Order of two Bloch levels at M in a hexagonal lattice with space group P31m

A particle in the infinite continuum has H = −∇² + V, with

V = 0.2 C₁ + 0.1 C₂ + 0.05 C₃ + 0.05 C₄
C₁ = cos z
C₂ = sin z
C₃ = [cos x + cos y + cos(x − y)] sin z
C₄ = sin(2x − y) − sin(x − 2y) − sin(x + y)

The coordinates are the phases bᵢ·r of the cell's reciprocal basis, so ∇² = ∂x² + ∂x∂y + ∂y² + 0.25∂z², with energies in units of ħ²b₁²/2m. Reciprocal vectors G = (h, j, l) have integer entries, and |G|² = h² + hj + j² + 0.25l².

At Bloch vector k = (1/2, 0, 0), sector A is even under (x, y, z) → (−x, −x + y, z). Sector B is odd under (−x, −x + y, z). Bound their lowest levels, E_A and E_B, and Δ = E_B − E_A.

Bounds are rounded outwards (lower ones down, upper ones up), and each term in a sum's upper bound is rounded up. Percentages, and bounds on Δ for this V, come from the printed numbers.

Term by term V ≥ −(0.2×1 + 0.1×1 + 0.05×3 + 0.05×3) = −0.6, and subdividing the cell proves V ≥ v = −0.358.

Sector A has symmetrized waves of kinetic energy 0.25, 0.5, 0.5, …, of which eleven are needed.

function | kinetic energy t | mean square
f₁ = cos(x/2) | 0.25 | 1/2
f₂ = cos(x/2) cos z | 0.5 | 1/4
f₃ = cos(x/2) sin z | 0.5 | 1/4
f₄ = sin(x/2 − y + z) | 1 | 1/2
f₅ = sin(x/2 − y − z) | 1 | 1/2
f₆ = sin(3x/2 − y) − sin(x/2 + y) | 1.75 | 1
f₇ = sin(3x/2 − y + z) − sin(x/2 + y − z) | 2 | 1
f₈ = sin(3x/2 − y − z) − sin(x/2 + y + z) | 2 | 1
f₉ = cos(3x/2) sin z | 2.5 | 1/4
f₁₀ = sin(3x/2 − 2y) + sin(x/2 − 2y) | 3.25 | 1
f₁₁ = sin(5x/2 − y) − sin(3x/2 + y) | 4.75 | 1

C₁f₁ = f₂
C₂f₁ = f₃
C₃f₁ = (1/2) f₃ + (1/2) f₄ − (1/2) f₅ + (1/4) f₇ − (1/4) f₈ + (1/2) f₉
C₄f₁ = (1/2) f₆ − (1/2) f₁₀ + (1/2) f₁₁
Vf₁ = 0.2 f₂ + 0.125 f₃ + 0.025 f₄ − 0.025 f₅ + 0.025 f₆ + 0.0125 f₇ − 0.0125 f₈ + 0.025 f₉ − 0.025 f₁₀ + 0.025 f₁₁

So f₁ has energy θ = 0.25, and squared couplings (after normalization) w₂ = 0.2²/2 = 0.02, w₃ = 0.125²/2 = 0.0078125, w₄ = 0.025² = 0.000625, w₅ = 0.025² = 0.000625, w₆ = 0.025²×2 = 0.00125, w₇ = 0.0125²×2 = 0.0003125, w₈ = 0.0125²×2 = 0.0003125, w₉ = 0.025²/2 = 0.0003125, w₁₀ = 0.025²×2 = 0.00125 and w₁₁ = 0.025²×2 = 0.00125. W = V − v is nonnegative with mean 0.358 in f₁, so Cauchy–Schwarz gives W ≥ |Wf₁⟩⟨Wf₁|/⟨f₁, Wf₁⟩ (Aronszajn). This rank-one term lifts the lowest level of −∇² + v from −0.108 to at least E, for any E between that and the next level, 0.142, at which Σ w/(t + v − E) ≤ 0.358²/(E + 0.108) − 0.358. At E = 0.06 the left side is 0.0278125/0.082 + 0.00125/0.582 + 0.00125/1.332 + 0.000625/1.582 + 0.0003125/2.082 + 0.00125/2.832 + 0.00125/4.332 ≤ 0.340 + 0.003 + 0.001 + 0.001 + 0.001 + 0.001 + 0.001 = 0.348 and the right is at least 0.404, so E_A ≥ 0.06. V averages 0 in f₂, so f₁ + u f₂ has energy (0.25 + 0.2 u + 0.25 u²)/(1 + 0.5 u²), and u = −0.64 gives E_A ≤ 0.19.

Sector B starts at t = 0.25, 0.5, 0.5, …, of which nine are needed.

function | t | mean square
g₁ = sin(x/2) | 0.25 | 1/2
g₂ = sin(x/2) sin z | 0.5 | 1/4
g₃ = sin(x/2) cos z | 0.5 | 1/4
g₄ = cos(3x/2 − y) − cos(x/2 + y) | 1.75 | 1
g₅ = cos(3x/2 − y + z) − cos(x/2 + y − z) | 2 | 1
g₆ = cos(3x/2 − y − z) − cos(x/2 + y + z) | 2 | 1
g₇ = sin(3x/2) sin z | 2.5 | 1/4
g₈ = cos(3x/2 − 2y) − cos(x/2 − 2y) | 3.25 | 1
g₉ = cos(5x/2 − y) − cos(3x/2 + y) | 4.75 | 1

C₁g₁ = g₃
C₂g₁ = g₂
C₃g₁ = −(1/2) g₂ − (1/4) g₅ + (1/4) g₆ + (1/2) g₇
C₄g₁ = (1/2) g₄ + (1/2) g₈ − (1/2) g₉
Vg₁ = 0.075 g₂ + 0.2 g₃ + 0.025 g₄ − 0.0125 g₅ + 0.0125 g₆ + 0.025 g₇ + 0.025 g₈ − 0.025 g₉

Here θ = 0.25, and w₂ = 0.075²/2 = 0.0028125, w₃ = 0.2²/2 = 0.02, w₄ = 0.025²×2 = 0.00125, w₅ = 0.0125²×2 = 0.0003125, w₆ = 0.0125²×2 = 0.0003125, w₇ = 0.025²/2 = 0.0003125, w₈ = 0.025²×2 = 0.00125 and w₉ = 0.025²×2 = 0.00125. Now W has mean 0.358, and E = 0.07 lies between −0.108 and 0.142. The sum is 0.0228125/0.072 + 0.00125/1.322 + 0.000625/1.572 + 0.0003125/2.072 + 0.00125/2.822 + 0.00125/4.322 ≤ 0.317 + 0.001 + 0.001 + 0.001 + 0.001 + 0.001 = 0.322, against 0.358²/0.178 − 0.358 ≥ 0.362, so E_B ≥ 0.07. V averages 0 in g₃, so g₁ + u g₃ has energy (0.25 + 0.2 u + 0.25 u²)/(1 + 0.5 u²), and u = −0.64 gives E_B ≤ 0.19.

So far −0.12 ≤ Δ ≤ 0.13, which leaves the order open. Now let P project on a sector's n functions of least kinetic energy, listed above or not. Ritz's upper bound ignores the rest. Schur's lower bound keeps the couplings to them, but lowers V to −0.358 among them. Aronszajn's lowers W = V + 0.358 ≥ 0 to WP(PWP)⁻¹PW, and also bounds the second level, which Temple's inequality needs.

sector | n | Ritz (upper) | Schur | Aronszajn | Temple | (upper − best lower)/splitting | time
A | 1 | 0.25 | 0.01 | 0.06 | no bound | 1304% | 2 ms
A | 3 | 0.1666 | 0.1579 | 0.1585 | 0.1271 | 56% | 3 ms
A | 9 | 0.1652 | 0.1588 | 0.1592 | 0.1394 | 41% | 3 ms
A | 21 | 0.16130 | 0.16035 | 0.16035 | 0.15194 | 6.5% | 6 ms
A | 52 | 0.16071 | 0.16040 | 0.16041 | 0.15667 | 2.1% | 9 ms
A | 117 | 0.16042430 | 0.16042400 | 0.16042401 | 0.16041677 | 0.0020% | 29 ms
B | 1 | 0.25 | 0.03 | 0.07 | no bound | 1236% | 3 ms
B | 3 | 0.1790 | 0.1737 | 0.1739 | 0.1561 | 35% | 3 ms
B | 7 | 0.1764 | 0.1748 | 0.1748 | 0.1642 | 11% | 4 ms
B | 16 | 0.17574 | 0.17493 | 0.17494 | 0.16713 | 5.5% | 5 ms
B | 38 | 0.17527 | 0.17497 | 0.17497 | 0.17122 | 2.1% | 8 ms
B | 85 | 0.17499265 | 0.17499237 | 0.17499237 | 0.17498532 | 0.0019% | 20 ms

Hence 0.01456807 ≤ Δ ≤ 0.01456864, and A is lower. Among all the levels at this k (uncertified), E_A is band 1 and E_B is band 2.

First-order perturbation theory gives Δ = 0, missing the splitting. Second order gives 0.25 − 0.0278125/0.25 − 0.00125/0.75 − 0.00125/1.5 − 0.000625/1.75 − 0.0003125/2.25 − 0.00125/3 − 0.00125/4.5 ≈ 0.13506 for A, which is provably too low, by about 174% of |Δ|. For B it gives 0.25 − 0.0228125/0.25 − 0.00125/1.5 − 0.000625/1.75 − 0.0003125/2.25 − 0.00125/3 − 0.00125/4.5 ≈ 0.15673, which is provably too low, by about 125% of |Δ|.

By Hellmann–Feynman, ⟨C⟩ is a level's slope in that term's amplitude. Every term has mean 0 in f₁ and g₁. The means in the converged states are uncertified, and the last column is proved.

term | mean in state A | in state B | Δ without the term
C₁ | −0.50 | −0.54 | [0.0195, 0.0196]
C₂ | −0.32 | −0.20 | [0.00132, 0.00133]
C₃ | −0.24 | 0.08 | [−0.000001, 0.000001]
C₄ | −0.06 | −0.06 | [0.0146, 0.0147]